Free energy of the two-species Widom–Rowlinson gas on a three-dimensional net with coordination 2, 4 and 6

The infinite net has sites A, B, C and D in each cell (x,y,z). The bonds are A–A(0,1,0), A–A(0,0,1), A–B, A–D(−1,0,0), B–B(0,0,1), B–C, C–D, D–D(0,0,1) and their translates, where a bare letter means cell 0. Each site is empty (0, with n = 0) or holds a particle a or b (n = 1). cᵢⱼ is 1 for two particles of different species and otherwise 0. The Boltzmann weight has a factor (1 − cᵢⱼ) for each bond and (1/2)^nᵢ for each site. Z sums these weights on a box of N sites with free boundaries. Bound p = lim (ln Z)/N, which is −βf per site.

Bounds are rounded outwards (lower ones down, upper ones up), and the gaps between them come from the printed numbers.

Give the states 0, a, b independent probabilities (2/3, 1/3, 0) on every site, which breaks no exclusion. By Gibbs–Bogoliubov, p is at least any state's entropy plus its mean log weight, here 0.6365 + (1/3) ln(1/2), so p ≥ 0.4054.

Order the sites by z, then y, then x, then letter, and write the weight as a product of one factor W per site, which depends on that site and on a few earlier ones, its shield. Summing over the last site turns its W into a number R(shield), and so on backwards, so each site multiplies Z by between min R and max R. Moving a positive factor from some sites in one W to their translates in another leaves p unchanged, and can make R more even. Each site is numbered 0, and its shield 1, 2, … is the first k of its list, but always includes those before the semicolon, with which it interacts.
A: D(−1,0,0), A(0,−1,0), A(0,0,−1); A(0,1,−1), B(0,0,−1), A(0,2,−1), B(0,1,−1), D(−1,1,−1)
B: A, B(0,0,−1); D(0,0,−1), A(0,−1,0), A(1,−1,0), D(−1,0,0), A(1,0,−1), A(0,−2,0)
C: B; D(0,0,−1), A(1,−1,0), A(1,0,−1), A(1,1,−1), B(1,0,−1), A(1,2,−1), D(0,1,−1)
D: C, D(0,0,−1); A(1,−1,0), A(1,0,−1), A(1,1,−1), B(1,0,−1), A(1,2,−1), D(0,1,−1)
Shield states are listed up to permuting the species. States that break an exclusion within the shield cannot occur, and are left out.

With nothing moved, only the sites that interact with site 0 matter.
A: W = (1 − c₀₁)(1 − c₀₂)(1 − c₀₃) · (1/2)^n₀, so R(000) = 1 + 2×1/2 = 2, R(0ab) = R(a0b) = R(aab) = R(ab0) = R(aba) = R(abb) = 1, and otherwise R = 3/2.
B: W = (1 − c₀₁)(1 − c₀₂) · (1/2)^n₀, so R(00) = 1 + 2×1/2 = 2, R(0a) = R(a0) = R(aa) = 1 + 1/2 = 3/2, R(ab) = 1.
C: W = (1 − c₀₁) · (1/2)^n₀, so R(0) = 1 + 2×1/2 = 2, R(a) = 1 + 1/2 = 3/2.
D: W = (1 − c₀₁)(1 − c₀₂) · (1/2)^n₀, so R(00) = 1 + 2×1/2 = 2, R(0a) = R(a0) = R(aa) = 1 + 1/2 = 3/2, R(ab) = 1.
Hence 1 × 1 × 3/2 × 1 ≤ e^(4p) ≤ 2 × 2 × 2 × 2, and 0.101 ≤ p ≤ 0.694.

At k = 1, move factors from 2 of A to 0 of A; 3 of A to 0 of A; 1 of B to 0 of A; 1 of C to 0 of B and 2 of D to 0 of D.
A: W = (1 − c₀₁)(1 − c₀₂)(1 − c₀₃) · (1/2)^n₀ · (7/8)^(2n₀ − n₂ − n₃) · (3/4)^n₀, so R(000) = 1 + 2×147/512 = 403/256, R(0aa) = R(aaa) = 64/49 + 3/8 = 659/392, R(0ab) = R(aab) = R(aba) = R(abb) = 64/49, R(a00) = 1 + 147/512 = 659/512, R(a0b) = R(ab0) = 8/7, and otherwise R = 659/448.
B: W = (1 − c₀₁)(1 − c₀₂) · (1/2)^n₀ · (4/3)^(−n₀ + n₁), so R(00) = 1 + 2×3/8 = 7/4, R(0a) = 1 + 3/8 = 11/8, R(a0) = R(aa) = 4/3 + 1/2 = 11/6, R(ab) = 4/3.
C: W = (1 − c₀₁) · (1/2)^n₀ · (4/3)^n₁, and R = 1 + 2×1/2 = 2 always.
D: W = (1 − c₀₁)(1 − c₀₂) · (1/2)^n₀ · (3/4)^(n₀ − n₂), so R(00) = 1 + 2×3/8 = 7/4, R(0a) = R(aa) = 4/3 + 1/2 = 11/6, R(a0) = 1 + 3/8 = 11/8, R(ab) = 4/3.
Hence 8/7 × 4/3 × 2 × 4/3 ≤ e^(4p) ≤ 659/392 × 11/6 × 2 × 11/6, and 0.350 ≤ p ≤ 0.607.

At k = 3, move factors from 3 of A to 0 of A; 1 of B to 0 of A; 1 of C to 0 of B; 1 of D to 0 of C; 2 of D to 0 of D; 1,2 of D to 0,2 of C and 1,2 of A to 0,3 of D.
A: W = (1 − c₀₁)(1 − c₀₂)(1 − c₀₃) · (1/2)^n₀ · (4/5)^(−c₁₂ + n₀ − n₃) · (5/7)^n₀, so R(000) = 1 + 2×2/7 = 11/7, R(0a0) = R(a00) = R(aa0) = 1 + 2/7 = 9/7, R(0ab) = R(a0b) = R(aab) = R(ab0) = 5/4, R(aba) = R(abb) = 25/16, and otherwise R = 45/28.
B: W = (1 − c₀₁)(1 − c₀₂) · (1/2)^n₀ · (7/5)^n₁ · (4/5)^n₀, so R(000) = R(00a) = 1 + 2×2/5 = 9/5, R(a00) = R(a0a) = R(a0b) = R(aa0) = R(aaa) = R(aab) = 7/5 + 14/25 = 49/25, and otherwise R = 7/5.
C: W = (1 − c₀₁) · (1/2)^n₀ · (5/4)^(−n₀ + n₀n₂ + n₁) · (3/4)^c₀₂, so R(000) = R(00a) = 1 + 2×2/5 = 9/5, R(a00) = R(a0a) = R(a0b) = 5/4 + 1/2 = 7/4, R(ab0) = R(aba) = R(abb) = 5/4 + 15/32 = 55/32, and otherwise R = 15/8.
D: W = (1 − c₀₁)(1 − c₀₂) · (1/2)^n₀ · (5/4)^(−c₀₃ − n₀ + n₁ − n₁n₂ + n₂) · (4/3)^c₁₂, so R(000) = 1 + 2×2/5 = 9/5, R(00a) = 1 + 2/5 + 8/25 = 43/25, R(0ab) = R(a0b) = R(aab) = 5/4 + 2/5 = 33/20, R(ab0) = R(aba) = R(abb) = 5/3, and otherwise R = 7/4.
Hence 5/4 × 7/5 × 55/32 × 33/20 ≤ e^(4p) ≤ 45/28 × 49/25 × 15/8 × 9/5, and 0.400 ≤ p ≤ 0.591.

Next, arbitrary moved factors are optimized for each side separately, the lower one by a local search. The upper bound is then the Markov entropy decomposition, which replaces the entropy per site by that of a site given its shield. Gaps are relative to Δ ≈ 0.515, the midpoint of the best bounds.
k | shield states | p ≥ | p ≤ | gap/Δ | time
1 | 26 | 0.493 | 0.578 | 17% | 0.2 s
2 | 29 | 0.496 | 0.561 | 13% | 0.2 s
3 | 56 | 0.500 | 0.545 | 8.7% | 0.3 s
4 | 128 | 0.504 | 0.533 | 5.6% | 0.4 s
5 | 326 | 0.506 | 0.522 | 3.1% | 0.6 s
6 | 803 | 0.5105 | 0.5189 | 1.6% | 2 s
7 | 1,928 | 0.5110 | 0.5186 | 1.5% | 10 s
8 | 4,817 | 0.5129 | 0.5177 | 0.93% | 13 s

The Bethe approximation, 0.5136, is not excluded by the bounds. At k = 5, the upper bound is 0.694 with nothing moved, 0.578 with one-site factors, 0.523 with pairs and 0.522 with triples, as with all factors.

The local distribution that attains the k = 8 upper bound has, uncertified, ⟨nᵢ⟩ = 0.329, against 0.333 in the product state. With the weight (1/2)^(nᵢ) changed to w^(nᵢ), the bounds on p are these.
w | product state ≥ | k = 5 ≥ | k = 5 ≤
1/5 | 0.182 | 0.2731 | 0.2759
1/3 | 0.287 | 0.3908 | 0.3980
2/5 | 0.336 | 0.4403 | 0.4504
1/2 | 0.405 | 0.506 | 0.522
3/5 | 0.470 | 0.565 | 0.586
2/3 | 0.510 | 0.601 | 0.625
4/5 | 0.587 | 0.667 | 0.698